Error bounds on the number of promoted electrons in ClCP

ClCP is linear, in the order Cl–C–P along z. It has Cl–C = 1.65 Å and C–P = 1.55 Å. Ĥ is the Coulomb Hamiltonian of 16 electrons (22 more are frozen) in 11 orbitals: 8σ² 9σ² 10σ² 3π⁴ 11σ² 4π⁴ of Hartree–Fock (RHF) in cc-pVDZ, and the lowest 3 of the 4 virtual combinations closest to the STO-3G space. Its rounded integrals define a finite-basis problem, not the continuum one. Energies are in mEh, with totals counted from E(RHF) = −838.042 Eh. The Fock levels are 8σ −1196 (75% on Cl), 9σ −951 (46% on C), 10σ −698 (58% on Cl), 3π −546 (78% on Cl), 11σ −504 (78% on P), 4π −368 (47% on P), 5π 194 (50% on P) and 12σ 302 (46% on C). Percentages are uncertified weights of orbitals on atoms and, below, of vectors in excitations i → a of the RHF determinant (only the largest are listed).

ψ is the lowest of 2377 ¹A₁ states (in C₂v), and A is the number of promoted electrons, the total occupation of the orbitals that RHF leaves empty. Operators are projected on these states. Enclose ⟨A⟩ in ψ from the means E, a and standard deviations σ, Δ of Ĥ, A in trial states φ: the normalized Møller–Plesset wavefunctions through a given order. A sharp floor under the second level may be used. Bounds are rounded outwards. Widths are taken from the printed bounds; other table entries, intermediate steps and diagnostics use unrounded values.

As an exception, ratios quoted in the text come from the printed numbers. Bounds on sin θ are rounded up, and the worst-case cos θ down.

The one-electron matrix of A has the rounded eigenvalues 0 (×8), 1 (×3). Filling the unrounded ones from either end with 8 pairs gives A₋ = 0 ≤ A ≤ A₊ = 6. The determinant is an eigenstate of A, with Δ = 0, and its σ² = 347² is 36% 4π² → 5π², 9.9% 3π 4π → 5π² and 8.7% 10σ 3π → 5π 12σ. The second ¹A₁ level (94% 4π → 5π), rounded down, is β = 178. A verified Cholesky factorization of Ĥ − β plus a rank-one term proves that only ψ lies below it (this step needs the whole matrix, and is not timed below).

Write ψ = φ cos θ + χ sin θ, with χ ⊥ φ. Any admixture of levels above β adds to the spread of φ's energy, so (Temple, Eckart) tan θ ≤ σ/(β − E), which for order 1 is 127.7/(178 + 87.8): at worst, sin θ = 0.4331 and cos θ = 0.9013. If B ⪰ 0 has mean b in φ, Cauchy–Schwarz gives ⟨B⟩ ≥ ⟨ψ|B|φ⟩²/b ≥ (b cos θ − Δ sin θ)²/b for a positive bracket (Weinhold). Here a = 0.117 and Δ = 0.4700. For B = A the bracket is 0.117×0.9013 − 0.4700×0.4331 = −0.098, which adds nothing to A₋. For B = 6 − A the bracket is 5.883×0.9013 − 0.4700×0.4331 = 5.099, so ⟨A⟩ ≤ 6 − 5.099²/5.883 ≈ 1.59.

The same steps for each trial state, with the milliseconds taken to find it, give:
φ | dimension | ms | E | σ | a | Δ | sin θ ≤ | lower | upper
RHF | 1 | <0.1 | 0.0 | 347 | 0.000 | 0 | 0.890 | A₋ | 4.76
order 1 | 97 | 4 | −87.8 | 128 | 0.117 | 0.470 | 0.434 | A₋ | 1.59
order 2 | 1281 | 8 | −96.6 | 51.6 | 0.152 | 0.540 | 0.185 | 0.01 | 0.55
order 3 | 2377 | 12 | −98.2 | 26.0 | 0.166 | 0.570 | 0.0937 | 0.07 | 0.33
order 4 | 2377 | 16 | −98.6 | 16.5 | 0.174 | 0.585 | 0.0595 | 0.11 | 0.27
order 6 | 2377 | 24 | −98.7 | 10.8 | 0.180 | 0.596 | 0.0392 | 0.136 | 0.236
order 8 | 2377 | 39 | −98.7 | 9.30 | 0.182 | 0.599 | 0.0336 | 0.143 | 0.229

Every other configuration has A ≥ 1, so the RHF determinant has a weight of at least 0.771 in ψ. The width at order 8 is 47% of 0.183, the distance from RHF's 0 to the uncertified true 0.183.

Diagonalization (uncertified) gives E₀ = −98.76 and ⟨A⟩ = 0.1828, and locates the slack. For some of the trial states, the table compares the bound on sin θ that an exact E₀ would allow with the true value, and then shows what the error χ is made of and how much it changes ⟨A⟩:
φ | E − E₀ | Eckart's √((E − E₀)/(β − E₀)) | true sin θ | χ | cosine of χ and (A − a)φ | linear term, sin 2θ ⟨χ, Aφ⟩ | ⟨A⟩ − a
order 1 | 11 | 0.20 | 0.11 | 58% doubles | 0.38 | 0.038 | 0.065
order 2 | 2.1 | 0.088 | 0.052 | 69% doubles | 0.44 | 0.025 | 0.031
order 3 | 0.54 | 0.045 | 0.028 | 73% doubles | 0.46 | 0.015 | 0.016
order 4 | 0.17 | 0.025 | 0.016 | 77% doubles | 0.46 | 0.0083 | 0.0088
order 6 | 0.030 | 0.011 | 0.0049 | 71% doubles | 0.38 | 0.0023 | 0.0023

At order 2, the bound on sin θ is 3.6 times the truth: it allows for an error only 277 above E₀, while the root-mean-square excitation is 989.

With order 8's sin θ ≤ 0.0336, other observables are bounded too:
observable | range | RHF | a | Δ | lower | upper
electron repulsion, Σ1/r_ij over pairs of the 16 active electrons (in Eh) | [35.3, 47.3] | 37.83 | 37.73 | 1.03 | 37.65 | 37.81
quadrupole moment Θ_zz, ½Σq(3z² − r²) over all charges q, about the centre of nuclear charge (in ea₀²) | [−32.5, 50] | 3 | 2.9 | 9.48 | 2.2 | 3.7

Varying C–P, with new orbitals, order 8 gives:
C–P | β − E | σ | sin θ ≤ | range | a | Δ | lower | upper
1.30 Å | 366 | 3.95 | 0.0109 | [0, 6] | 0.125 | 0.497 | 0.114 | 0.137
1.55 Å | 277 | 9.30 | 0.0336 | [0, 6] | 0.182 | 0.599 | 0.143 | 0.229
1.80 Å | 210 | 17.9 | 0.0852 | [0, 6] | 0.26 | 0.717 | 0.15 | 0.43
2.10 Å | 148 | 34.1 | 0.226 | [0, 6] | 0.38 | 0.852 | 0.08 | 1.04
2.50 Å | −1684 | 1050 | no bound | – | – | – | – | –